⁵⁸Cu in the f7/2–p3/2 shell model with a Gaussian force, spin 0

⁵⁸Cu is modelled as nine protons and nine neutrons outside an inert ⁴⁰Ca core, in the finite basis of the orbits 0f7/2 and 1p3/2 at ε = 0 and 2.1 MeV. They interact only through the force v exp(−r₁₂²/b²), for oscillator orbitals of length b, with v = −30, −30, 0 and 0 MeV in triplet-even, singlet-even, triplet-odd and singlet-odd states. Bound E, the lowest of the 104 levels with spin I = 0.

Bounds are rounded outwards (lower ones down, upper ones up). Gaps come from the printed numbers, and each set of other percentages is rounded to sum to 100%, counting any unlisted rest.

Diagonal elements of the interaction V, in MeV:
f7/2–f7/2, J = 0…7: −1.98, −1.18, −0.84, −0.87, −0.41, −0.83, −0.28, −1.94
f7/2–p3/2, J = 2…5: −0.84, −0.98, −0.47, −1.92 (T = 0) and −1.22, −0.23, −0.46, 0 (T = 1)
p3/2–p3/2, J = 0…3: −1.84, −1.15, −0.58, −1.75
Between J = 0 pairs in f7/2, p3/2, V ≈ [−1.98, −0.66; −0.66, −1.84].

Average over all determinants of protons (f7/2)⁸ (p3/2)¹, neutrons (f7/2)⁸ (p3/2)¹. Pair counts times means of the unrounded V, isospin 0 then 1, are 36·(−1.3300) + 84·(−0.4810) for f7/2–f7/2, 8·(−1.1378) + 24·(−0.3686) for f7/2–p3/2 and (5/8)·(−1.5742) + (3/8)·(−0.7945) for p3/2–p3/2. With Σε = 4.2, this centroid, taken without regard to spin, is −103.31.

H is the sum over 153 pairs of V + (ε₁ + ε₂)/17, whose lowest eigenvalues, with their (J, T), are at least −2.473 (0, 1), −2.091 (5, 0), −1.941 (7, 0), −1.892 (3, 0) and −1.483 (2, 1). So E ≥ 153·(−2.473) ≥ −378.37. By Yang's bound one pair state holds at most 18·8/(2·24) = 3 pairs, so filling the multiplets gives E ≥ 9·(−2.473) + 33·(−2.091) + 45·(−1.941) + 21·(−1.892) + 45·(−1.483) ≥ −285.08.

Minimizing ⟨H⟩ over two-body density matrices that obey necessary conditions gives a lower bound. Coupled to good angular momentum, the matrix has 30 entries, with ⟨I²⟩ = 0. D, Q and G require ⟨O†O⟩ ≥ 0 for O = aa, a†a† and a†a, and T1 and T2 require ⟨O†O + OO†⟩ ≥ 0 for a†a†a† and a†a†a, in blocks labelled by the rank and isospin of O. Where a row's optimum clearly violates a block not yet imposed, one is named.
conditions | blocks, largest size | E ≥ | gap | violated eigenvalue | time
D | 12, 3 | −342.68 | 17121% | G(1, 0): −9.4 | 20 ms
DQ | 24, 3 | −119.31 | 1051% | G(1, 0): −1.1 | 30 ms
DG | 28, 4 | −110.61 | 425% | Q(4, 0): −0.27 | 60 ms
DQG | 40, 4 | −108.11 | 245% | T2(1/2, 1/2): −0.096 | 70 ms
+T1 | 58, 12 | −108.11 | 245% | T2(1/2, 1/2): −0.096 | 0.1 s
+T2 | 79, 34 | −106.57 | 135% | – | 0.5 s
From above, diagonalization (4,280 states, 1 s) gives −104.70. So −106.57 ≤ E ≤ −104.70 MeV, with the lower bound from the +T2 row, whose own certificate isn't printed. Gaps to that upper bound are shares of 1.39 MeV, the trial state's gain below the centroid.

In the trial state, the DQG certificate's squares make up its gap of 3.41 MeV (G 92%, Q 8%). Of its 16 G blocks, these matter most. Listed, from unrounded values, are the lowest eigenvalue at the DQ optimum, the MeV lost if the block is dropped, its squares' value in the trial state, and the main transitions in its leading square (where that is well determined).
block | eigenvalue | loss | value | transitions
(0, 1) | −0.13 | 4.3 | 1.31 | 72% f7/2→f7/2, 28% p3/2→p3/2
(3, 0) | −1.01 | 0.50 | 0.21 | 48% f7/2→f7/2, 43% p3/2→p3/2, 8% p3/2→f7/2
(3, 1) | −0.20 | 0.24 | 0.71 | 46% p3/2→f7/2, 27% p3/2→p3/2, 23% f7/2→f7/2
(2, 0) | 0.02 | 0.23 | 0.18 | 77% p3/2→f7/2, 21% f7/2→p3/2
(1, 1) | −0.36 | 0.17 | 0.48 | 69% f7/2→f7/2, 31% p3/2→p3/2
(5, 0) | −0.36 | 0.14 | 0.13 | 49% f7/2→f7/2, 45% p3/2→f7/2, 6% f7/2→p3/2
(2, 1) | −0.35 | 0.038 | 0.08 | 81% p3/2→f7/2, 12% f7/2→f7/2, 6% p3/2→p3/2
(1, 0) | −1.15 | 0.012 | <0.001 | –

The orbits' occupations (uncertified), and the number of pairs in the fullest J = 0 isotriplet:
optimum | f7/2 | p3/2 | pairs
DQ | 13.55 | 4.45 | 8.99
DQG | 14.29 | 3.71 | 3.99
+T1 | 14.29 | 3.71 | 3.99
+T2 | 15.00 | 3.00 | 3.24
diagonalization | 15.52 | 2.48 | 3.05

The lowest level of each of these spins, with the same H, has these two lower bounds and upper bound:
I | DQG | +T2 | E ≤
0 | −108.11 | −106.57 | −104.70
1 | −108.07 | −106.60 | −103.98
2 | −107.98 | −106.47 | −103.48
3 | −107.83 | −106.25 | −104.55
4 | −107.62 | −105.92 | −103.21
5 | −107.33 | −105.47 | −102.88
6 | −106.94 | −104.91 | −101.72
These figures can't order I = 1, 2, 3, 4, 5 or 6 against I = 0.